Width of the third band of the optical superlattice −1.5 cos 2x + 5 cos 6x

An atom on the infinite line has H = −d²/dx² + V with V = −1.5 cos 2x + 5 cos 6x, of period π, in recoil units. Bound the width of band 3, counting the lowest as 1.

Bounds are rounded outwards (lower ones down, upper ones up). Percentages, and bounds on the width for this V, come from the printed numbers.

V is even, so by Floquet theory gap n lies between the levels aₙ and bₙ that grow out of cos nx and sin nx. Band 3 runs from max(a₂, b₂) to min(a₃, b₃), and bounding all four as below shows that these are a₂ and b₃. Subdividing the period proves V ≥ v = −5.77, against −6.5 from the amplitudes alone.

a₂ is the second level among 1, cos 2x, cos 4x, …, where
V × 1 = −1.5 cos 2x + 5 cos 6x
V cos 2x = −0.75 + 1.75 cos 4x + 2.5 cos 8x
V cos 4x = 1.75 cos 2x − 0.75 cos 6x + 2.5 cos 10x
Twice the mean of f(H − E)g, for f and g up to cos 4x, is the matrix

  [−2E, −1.5, 0]
  [−1.5, 4 − E, 1.75]
  [0, 1.75, 16 − E]

At E = 4.03 its pivots in Gaussian elimination (exact in sign) are −8.06, 0.249 and −0.321. As two are negative, min–max gives a₂ < 4.03. On the omitted waves H − E ≥ q² + v − E, where q ≥ 6 is the wave number. So the Schur complement is at least the matrix minus Σ uuᵀ/(q² + v − E), with u each wave's column of couplings. For the lower bound take E = 3.89:

omitted | u | denominator
cos 6x | (5, 0, −0.75) | 36 − 5.77 − 3.89 = 26.34
cos 8x | (0, 2.5, 0) | 64 − 5.77 − 3.89 = 54.34
cos 10x | (0, 0, 2.5) | 100 − 5.77 − 3.89 = 90.34

The entries that change are
(1, 1): −7.78 − 25/26.34 ≈ −8.729
(1, 3): 0 + 3.75/26.34 ≈ 0.142
(2, 2): 0.11 − 6.25/54.34 ≈ −0.005
(3, 3): 12.11 − 0.5625/26.34 − 6.25/90.34 ≈ 12.019

The pivots become −8.73, 0.253 and 0.241. As only one is negative, a₂ ≥ 3.89.

b₃ is the second level among sin x, sin 3x, sin 5x, …, where
V sin x = 0.75 sin x − 0.75 sin 3x − 2.5 sin 5x + 2.5 sin 7x
V sin 3x = −0.75 sin x − 2.5 sin 3x − 0.75 sin 5x + 2.5 sin 9x
V sin 5x = −2.5 sin x − 0.75 sin 3x − 0.75 sin 7x + 2.5 sin 11x
Up to sin 5x the matrix is

  [1.75 − E, −0.75, −2.5]
  [−0.75, 6.5 − E, −0.75]
  [−2.5, −0.75, 25 − E]

At E = 6.61 its pivots are −4.86, 0.00574 and −3.43. As two are negative, b₃ < 6.61. For the lower bound take E = 6.51:

omitted | u | denominator
sin 7x | (2.5, 0, −0.75) | 49 − 5.77 − 6.51 = 36.72
sin 9x | (0, 2.5, 0) | 81 − 5.77 − 6.51 = 68.72
sin 11x | (0, 0, 2.5) | 121 − 5.77 − 6.51 = 108.72

The entries that change are
(1, 1): −4.76 − 6.25/36.72 ≈ −4.93021
(1, 3): −2.5 + 1.875/36.72 ≈ −2.44894
(2, 2): −0.01 − 6.25/68.72 ≈ −0.10095
(3, 3): 18.49 − 0.5625/36.72 − 6.25/108.72 ≈ 18.41719

The pivots become −4.93, 0.0131 and 8.79. As only one is negative, b₃ ≥ 6.51.

So 2.48 ≤ b₃ − a₂ ≤ 2.72. With other numbers of waves in each sector:

waves | a₂ | b₃ | uncertainty/width | time
2 | [3.68, 4.27] | [6.51, 6.62] | 27% | 2 ms
3 | [3.89, 4.03] | [6.515, 6.610] | 9.0% | 2 ms
4 | [3.89, 4.01] | [6.516, 6.606] | 8.0% | 2 ms
5 | [3.9100, 3.9113] | [6.523620, 6.523704] | 0.053% | 2 ms
6 | [3.910137, 3.910213] | [6.523622, 6.523659] | 0.0043% | 2 ms
7 | [3.910139, 3.910192] | [6.523622, 6.523655] | 0.0033% | 2 ms
8 | [3.91014070, 3.91014096] | [6.52362355, 6.52362358] | 1.1×10⁻⁵% | 2 ms

The width therefore lies in [2.61348259, 2.61348288], about 52% of the free value 9 − 4. Against b₃ ≈ 6.52362, the upper bound from three waves, 6.60903, is 0.08541 too high and the lower one, 6.51572, is 0.00790 too low. Using the smallest denominator throughout would leave it 0.08479 too low. Aronszajn's projection of V − v on the same waves leaves it 0.00534 too low.

A band's Wannier function is centred on x = 0 if its two edges have the same parity, and on π/2 otherwise (Kohn, Zak). Certified with up to 24 waves, and rounded outwards:

band | bottom | top | centre
1 | a₀ ≥ −0.608 | a₁ ≤ −0.173 | 0
2 | b₁ ≥ 1.230 | b₂ ≤ 3.075 | 0
3 | a₂ ≥ 3.910 | b₃ ≤ 6.524 | π/2
4 | a₃ ≥ 11.400 | a₄ ≤ 16.147 | 0
5 | b₄ ≥ 16.717 | b₅ ≤ 25.183 | 0

Changing one amplitude:

amplitude of cos 6x | width of band 3
−5 | [2.84, 2.85]
0 | [4.80, 4.81]
2.5 | [3.58, 3.59]
5 | [2.61, 2.62]
10 | [1.33, 1.34]
15 | [0.659, 0.660]